Critical couplings of the well r e^(−r) + 4e^(−3r), from Birman–Schwinger traces

In the continuum in three dimensions, H = −∇² − g v(r) (ħ = 1, mass ½), with v(r) = r e^(−r) + 4e^(−3r). Bound states with ℓ = 0 appear at couplings g₁ < g₂ < …. Bound the first two from the sums Tₙ = Σⱼ gⱼ⁻ⁿ, then repeat for v multiplied by e^(−r) and for v multiplied by r.

Bounds are rounded outwards (lower ones down, upper ones up). Percentages come from the printed numbers.

At zero energy the reduced radial function obeys f″ = −g v f. Starting from f(∞) = 1, it is regular when the Jost function D(g) = f(0) vanishes. In f = Σ(−g)ⁿfₙ, with f₀ = 1, each fₙ₊₁ is v fₙ integrated twice from infinity. With D = Σ(−g)ⁿdₙ:

v f₀ = r e^(−r) + 4e^(−3r)
f₁ = (2 + r)e^(−r) + 4e^(−3r)/9
d₁ = 2 + 4/9 = 22/9 ≈ 2.444444
v f₁ = (2r + r²)e^(−2r) + (8 + 40r/9)e^(−4r) + 16e^(−6r)/9
f₂ = (7/8 + r + r²/4)e^(−2r) + (23/36 + 5r/18)e^(−4r) + 4e^(−6r)/81
d₂ = 7/8 + 23/36 + 4/81 = 1013/648 ≈ 1.563272
v f₂ = (7r/8 + r² + r³/4)e^(−3r) + (7/2 + 167r/36 + 23r²/18)e^(−5r) + (23/9 + 94r/81)e^(−7r) + 16e^(−9r)/81
f₃ = (53/324 + 65r/216 + r²/6 + r³/36)e^(−3r) + (1274/5625 + 1019r/4500 + 23r²/450)e^(−5r) + (1637/27783 + 94r/3969)e^(−7r) + 16e^(−9r)/6561
d₃ = 53/324 + 1274/5625 + 1637/27783 + 16/6561 ≈ 0.4514287
d₄ ≈ 0.07381546, d₅ ≈ 0.007749857, d₆ ≈ 0.0005660410

Decimals are shown rounded, and later steps use unrounded values. D is the determinant Π(1 − g/gⱼ) of a positive kernel, so T₁ = d₁, T₂ = d₁T₁ − 2d₂, and so on by Newton's identities:

T₂ = 484/81 − 1013/324 = 923/324 ≈ 2.848765
T₃ = 10153/1458 − 11143/2916 + 2539763887/1875352500 ≈ 4.496604
T₄ ≈ 10.99170 − 4.453394 + 1.103492 − 0.2952618 ≈ 7.346536
T₅ ≈ 12.07311, T₆ ≈ 19.86258

Positivity means Tₙ^(−1/n) < g₁ < Tₙ₋₁/Tₙ. By Bonferroni's inequalities, the first zero of D cut off at order n is a lower bound for odd n and an upper one for even n. A validated node count gives 0.607666984 < g₁ < 0.607666985, and brackets give each printed bound's relative error, from the middle of that interval.

n | Tₙ^(−1/n) | Tₙ₋₁/Tₙ | zero at order n
1 | 0.409 (33%) | none | 0.409 (33%)
2 | 0.592 (2.6%) | 0.859 (41%) | none
3 | 0.6058 (0.31%) | 0.634 (4.3%) | 0.5986 (1.5%)
4 | 0.60740 (0.044%) | 0.6121 (0.73%) | 0.60830 (0.10%)
5 | 0.607625 (0.0069%) | 0.60851 (0.14%) | 0.607638 (0.0048%)
6 | 0.6076601 (0.0011%) | 0.60784 (0.028%) | 0.60766791 (0.00015%)

Four traces also define a 2×2 Ritz problem, (T₁ − gT₂)(T₃ − gT₄) = (T₂ − gT₃)², or g² − 7.260439g + 4.056137 = 0. Its roots G₁ ≈ 0.609896 and G₂ ≈ 6.6505 give g₁ ≤ 0.6099, 2.0 times closer than T₃/T₄, and g₂ ≤ 6.66. Taking G₂⁻⁴ ≈ 0.000511 out of T₄ raises that trace's bound from 0.607406 to g₁ ≥ 0.607416, which removes 3.8% of its error. Taking G₁⁻² ≈ 2.6884 out of T₂ gives g₂ ≥ 2.49, which is 17% below the node count's g₂ ≈ 3.0112.

For v multiplied by e^(−r):
v f₀ = r e^(−2r) + 4e^(−4r)
f₁ = (1/4 + r/4)e^(−2r) + e^(−4r)/4
d₁ = 1/4 + 1/4 = 1/2 = 0.5
v f₁ = (r/4 + r²/4)e^(−4r) + (1 + 5r/4)e^(−6r) + e^(−8r)
f₂ = (7/512 + r/32 + r²/64)e^(−4r) + (17/432 + 5r/144)e^(−6r) + e^(−8r)/64
d₂ = 7/512 + 17/432 + 1/64 = 949/13824 ≈ 0.06864873
v f₂ = (7r/512 + r²/32 + r³/64)e^(−6r) + (7/128 + 71r/432 + 7r²/72)e^(−8r) + (17/108 + 89r/576)e^(−10r) + e^(−12r)/16
f₃ = (53/165888 + 65r/55296 + r²/768 + r³/2304)e^(−6r) + (725/442368 + 23r/6912 + 7r²/4608)e^(−8r) + (1627/864000 + 89r/57600)e^(−10r) + e^(−12r)/2304
d₃ = 53/165888 + 725/442368 + 1627/864000 + 1/2304 = 709259/165888000 ≈ 0.004275529
d₄ ≈ 0.0001508353
T₂ = 1/4 − 949/6912 = 779/6912 ≈ 0.1127025
T₃ = 779/13824 − 949/27648 + 709259/55296000 = 1927259/55296000 ≈ 0.03485350
T₄ ≈ 0.01742675 − 0.007736886 + 0.002137765 − 0.0006033412 ≈ 0.01122429
Then g² − 33.52086g + 94.04757 = 0, so 3.0723 ≤ g₁ ≤ 3.091 and, from T₂, 11.1 ≤ g₂ ≤ 30.5.

For v multiplied by r:
v f₀ = r²e^(−r) + 4r e^(−3r)
f₁ = (6 + 4r + r²)e^(−r) + (8/27 + 4r/9)e^(−3r)
d₁ = 6 + 8/27 = 170/27 ≈ 6.296296
v f₁ = (6r² + 4r³ + r⁴)e^(−2r) + (24r + 440r²/27 + 40r³/9)e^(−4r) + (32r/27 + 16r²/9)e^(−6r)
f₂ = (57/8 + 21r/2 + 27r²/4 + 2r³ + r⁴/4)e^(−2r) + (89/72 + 1223r/432 + 155r²/108 + 5r³/18)e^(−4r) + (14/729 + 16r/243 + 4r²/81)e^(−6r)
d₂ = 57/8 + 89/72 + 14/729 = 24437/2916 ≈ 8.380316
d₃ ≈ 4.777997, d₄ ≈ 1.509707
T₂ = 28900/729 − 24437/1458 = 3707/162 ≈ 22.88272
T₃ = 315095/2187 − 2077145/39366 + 28006605730671331/1953859444031250 ≈ 105.6454
T₄ ≈ 665.17476 − 191.76438 + 30.08369 − 6.03883 ≈ 497.4552
Then g² − 3.216695g + 0.6371353 = 0, so 0.211745 ≤ g₁ ≤ 0.21206 and, from T₂, 1.24 ≤ g₂ ≤ 3.01.

In these two cases node counts give g₁ ≈ 3.0744 and 0.211769, and g₂ ≈ 13.492 and 1.4555, so g₂/g₁ goes from 4.96 to 4.39 and 6.87. Bargmann's 1/T₁ now falls short of g₁ by 35% and 25%, and T₂^(−1/2) by 3.1% and 1.3%.